The anatomy of a DQG certificate for H₃PPH₂⁺ with P1–H1 and P1–H2 at 2.1 Å, (6e, 6o)

The model geometry is Cs, with these bond lengths in Å: P1–P2 2.21; P1–H1, P1–H2 1.42; P2–H3, P2–H5 1.40; P2–H4 1.41. Angles: H4–P2–P1 119°, H3–P2–P1 110°, H1–P1–P2 91°. Dihedrals: H4–P2–P1–H1 47°, H3–P2–P1–H1 −75°, H5–P2–P1–H1 169°. From there P1–H1 and P1–H2 are set to 2.1 Å, the pieces moving rigidly. H is the Coulomb Hamiltonian of 6 electrons in the 6 natural orbitals of a ¹A′ CASSCF/cc-pVDZ solution, with 14 inner orbitals (11 a′, 3 a″) kept full. This finite model is defined by its integrals in double precision, and its lower bounds say nothing about the continuum.

Orbitals (Cs labels; main atomic weights):
1 (a′): σ(P2–H4); H4 1s 44%, P2 3p 43%
2 (a′): σ(P1–H1, P1–H2); P1 3p 54%, H1/H2 1s 43%
3 (a″): σ(P1–H1, P1–H2); P1 3p 50%, H1/H2 1s 47%
4 (a′): σ*(P1–H1, P1–H2); H1/H2 1s 55%, P1 3p 39%
5 (a″): σ*(P1–H1, P1–H2); H1/H2 1s 52%, P1 3p 46%
6 (a′): σ*(P2–H4); H4 1s 50%, P2 3p 30%

The determinant Φ with occupations |222000⟩ lies at −683.9526 hartree. E is H's lowest singlet eigenvalue, in millihartree (mEh) from there, and −E will be called the correlation energy. Which spin and symmetry blocks of the D, Q and G conditions carry the lower bound, and which squares hold its slack?

Energy bounds are rounded outwards (lower ones down, upper ones up). The gaps and percentages that follow come from the printed numbers, except the channels' shares in Φ and Ψ, which are rounded to add up to 100%.

⟨H⟩ is linear in the one- and two-electron density matrices (the moments), so its minimum under conditions that every state obeys is a lower bound, here certified in interval arithmetic. The minimizing moments are called the optimum. With annihilators a, occupations n = a†a and their total N, ⟨B†B⟩ ≥ 0 for any linear combination B of monomials aa (D), a†a† (Q) or a†a (G). For aaa (T1) or a†aa (T2), the three-electron terms cancel in ⟨B†B + BB†⟩ ≥ 0. T2′ is ⟨B†B + CC†⟩ ≥ 0, where C is of type a†aa and B adds single annihilators to it. The moments are spin-invariant, and obey the sum rules ⟨X(N − 6)⟩ = ⟨XS_z⟩ = 0 for X = 1 or a†a. So the 6 electrons form 6 singlet and 9 triplet pairs, as do the 6 holes. The singlet operators are P(p,q) = (a_p↑a_q↓ + a_q↑a_p↓)/√2, P(p,p) = a_p↑a_p↓ and C(p,q) = (a†_p↑a_q↑ + a†_p↓a_q↓)/√2, and the triplets are represented by R(p,q) = a_p↑a_q↑ and M(p,q) = a†_p↑a_q↓. Each condition thus splits into a singlet and a triplet channel, which are matrices with a row for each operator.

Full CI (95 ¹A′ functions) gives a state Ψ with the leading weights |222000⟩ 0.852, |211110⟩ 0.063, |220020⟩ 0.026, |202200⟩ 0.024, |220200⟩ 0.011, |202020⟩ 0.0085 and occupations 1.980, 1.860, 1.852, 0.146, 0.142, 0.020. Ψ proves E ≤ −96.6563 and is numerically exact, so a lower bound's gap to that is its own slack. DQG gives E ≥ −98.579 in 0.1 s, a gap of 1.9227 mEh, or 2.0% of the correlation energy.

The multipliers found write H − L = Σ w B†B, with L the bound and w ≥ 0 in mEh, up to the sum rules and the spin average. So in Φ the squares add up to −L = 98.579 mEh. These are the largest, with the leading terms of each normalized B (all such details are uncertified).
block | terms of B that annihilate Φ | its other terms | w | ⟨B†B⟩ in Φ | product
G singlet A′ | 0.67 C(3,5) + 0.64 C(2,4) − 0.15 C(1,6) + … | 0.21 C(5,3) + 0.20 C(4,2) − 0.09 C(1,1) + 0.06 C(2,2) + … | 344 | 0.085 | 29.2
G triplet A′ | 0.63 M(3,5) + 0.60 M(2,4) + 0.35 M(1,6) + … | −0.20 M(5,3) − 0.19 M(4,2) − 0.03 M(6,1) + … | 232 | 0.078 | 18.1
G singlet A″ | 0.43 C(3,4) − 0.41 C(4,5) − 0.41 C(2,3) + … | 0.10 C(4,3) + 0.10 C(5,2) | 614 | 0.020 | 12.3
G triplet A″ | 0.67 M(2,5) + 0.67 M(3,4) + 0.18 M(5,4) + … | −0.16 M(4,3) − 0.15 M(5,2) | 243 | 0.049 | 11.9
That is 73% of the sum.

In Ψ they add up to the gap, and the bound would be exact if every B annihilated Ψ. These are the largest there.
block | terms of B that annihilate Φ | its other terms | w | ⟨B†B⟩ in Ψ | product
G singlet A″ | 0.54 C(3,2) + 0.53 C(5,4) − 0.37 C(5,6) + … | 0.04 C(4,3) + 0.04 C(5,2) | 16.7 | 0.029 | 0.484
G triplet A″ | 0.68 M(2,3) + 0.67 M(3,2) − 0.19 M(5,4) + … | none above 0.01 | 57.1 | 0.0035 | 0.200
G singlet A″ | 0.59 C(3,4) + 0.45 C(2,3) + 0.44 C(4,5) + … | 0.13 C(4,3) + 0.12 C(5,2) + … | 53.0 | 0.0037 | 0.196
G singlet A′ | 0.67 C(3,5) + 0.64 C(2,4) − 0.15 C(1,6) + … | 0.21 C(5,3) + 0.20 C(4,2) − 0.09 C(1,1) + 0.06 C(2,2) + … | 344 | 0.00050 | 0.172
That is 55% of the sum.

Each channel's share of those two sums, over all its squares before rounding, and the bound without it:
channel | rows | in Φ | in Ψ | E ≥ without it | factor on the gap
D singlet | 21 | 5% | 11% | −99.81 | ×1.64
D triplet | 15 | < 1% | 4% | −98.602 | ×1.01
Q singlet | 21 | 4% | 3% | −99.42 | ×1.44
Q triplet | 15 | < 1% | 1% | −98.581 | ×1.00
G singlet | 36 | 56% | 54% | −164.6 | ×35.3
G triplet | 36 | 35% | 27% | −101.97 | ×2.76

Without the G singlet, the optimum violates G, for example on orbitals 2, 3 [σ(P1–H1, P1–H2)] and 4, 5 [σ*(P1–H1, P1–H2)]. Take B₁ = a†₅↓a₃↓, B₂ = a†₃↑a₅↑ and B₃ = a†₂↑a₄↑.
rounded mean of | Ψ | optimum
B₁†B₁ = n₃↓(1−n₅↓) = n₃↓ − n₃↓n₅↓ | 0.901 | 0.893
B₂†B₂ = (1−n₃↑)n₅↑ = n₅↑ − n₃↑n₅↑ | 0.047 | 0.107
B₃†B₃ = (1−n₂↑)n₄↑ = n₄↑ − n₂↑n₄↑ | 0.045 | 0.107
B₁†B₂ = a†₃↓a₅↓a†₃↑a₅↑ = a†₃↑a†₃↓a₅↓a₅↑ | −0.160 | −0.309
B₁†B₃ = a†₃↓a₅↓a†₂↑a₄↑ = a†₂↑a†₃↓a₅↓a₄↑ | −0.125 | −0.308
B₂†B₃ = a†₅↑a₃↑a†₂↑a₄↑ = −a†₂↑a†₅↑a₄↑a₃↑ | 0.040 | 0.000
For B = B₁ + 2B₂ + 2B₃, the last column gives ⟨B†B⟩ = 0.893 + 4×0.107 + 4×0.107 − 4×0.309 − 4×0.308 + 8×0.000 = −0.719, against 0.449 in Ψ.

Without the G triplet, the optimum violates G, for example on orbitals 2, 3 [σ(P1–H1, P1–H2)] and 4, 5 [σ*(P1–H1, P1–H2)]. Take B₁ = a†₄↑a₂↓, B₂ = a†₅↑a₃↓ and B₃ = a†₃↑a₅↓.
rounded mean of | Ψ | optimum
B₁†B₁ = n₂↓(1−n₄↑) = n₂↓ − n₂↓n₄↑ | 0.903 | 0.924
B₂†B₂ = n₃↓(1−n₅↑) = n₃↓ − n₃↓n₅↑ | 0.902 | 0.924
B₃†B₃ = (1−n₃↑)n₅↓ = n₅↓ − n₃↑n₅↓ | 0.047 | 0.074
B₁†B₂ = a†₂↓a₄↑a†₅↑a₃↓ = −a†₂↓a†₅↑a₄↑a₃↓ | 0.040 | 0.005
B₁†B₃ = a†₂↓a₄↑a†₃↑a₅↓ = a†₂↓a†₃↑a₅↓a₄↑ | 0.127 | 0.162
B₂†B₃ = a†₃↓a₅↑a†₃↑a₅↓ = −a†₃↑a†₃↓a₅↓a₅↑ | 0.160 | 0.261
For B = B₁ + B₂ − 4B₃, the last column gives ⟨B†B⟩ = 0.924 + 0.924 + 16×0.074 + 2×0.005 − 8×0.162 − 8×0.261 = −0.342, against 0.341 in Ψ.

Without the D singlet, the optimum violates D, for example on orbitals 3 [σ(P1–H1, P1–H2)] and 5 [σ*(P1–H1, P1–H2)]. Take B₁ = a₃↓a₃↑ and B₂ = a₅↓a₅↑.
rounded mean of | Ψ | optimum
B₁†B₁ = n₃↑n₃↓ | 0.894 | 0.908
B₂†B₂ = n₅↑n₅↓ | 0.040 | 0.031
B₁†B₂ = a†₃↑a†₃↓a₅↓a₅↑ | −0.160 | −0.203
In the last column the cross term's size exceeds the Cauchy–Schwarz limit √(0.908×0.031) = 0.168. For B = B₁ + 4B₂, ⟨B†B⟩ = 0.908 + 16×0.031 − 8×0.203 = −0.220, against 0.254 in Ψ.

Without the Q singlet, the optimum violates Q, for example on orbitals 2 [σ(P1–H1, P1–H2)] and 4 [σ*(P1–H1, P1–H2)]. Take B₁ = a†₄↑a†₄↓ and B₂ = a†₂↑a†₂↓.
rounded mean of | Ψ | optimum
B₁†B₁ = (1−n₄↑)(1−n₄↓) = 1 − n₄↑ − n₄↓ + n₄↑n₄↓ | 0.895 | 0.907
B₂†B₂ = (1−n₂↑)(1−n₂↓) = 1 − n₂↑ − n₂↓ + n₂↑n₂↓ | 0.038 | 0.030
B₁†B₂ = a₄↓a₄↑a†₂↑a†₂↓ = a†₂↑a†₂↓a₄↓a₄↑ | −0.157 | −0.197
In the last column the cross term's size exceeds the Cauchy–Schwarz limit √(0.907×0.030) = 0.165. For B = B₁ + 4B₂, ⟨B†B⟩ = 0.907 + 16×0.030 − 8×0.197 = −0.189, against 0.247 in Ψ.

Dropping a single symmetry block of G gives these lower bounds, and factors on the gap.
symmetry | rows | singlet | triplet
A′ | 20 | −164.6 (×35.3) | −101.93 (×2.74)
A″ | 16 | −102.30 (×2.94) | −99.63 (×1.55)

Adding three-index channels to DQG, one at a time:
added | rows | E ≥ | gap closed | seconds
T1 doublet | 70 | −96.950 | 85% | 0.2
T1 quartet | 20 | −98.517 | 3.2% | 0.2
T2′ doublet | 222 | −96.6905 | 98% | 0.7
T2′ quartet | 90 | −96.942 | 85% | 0.2
all four | 402 | −96.6895 | 98% | 0.9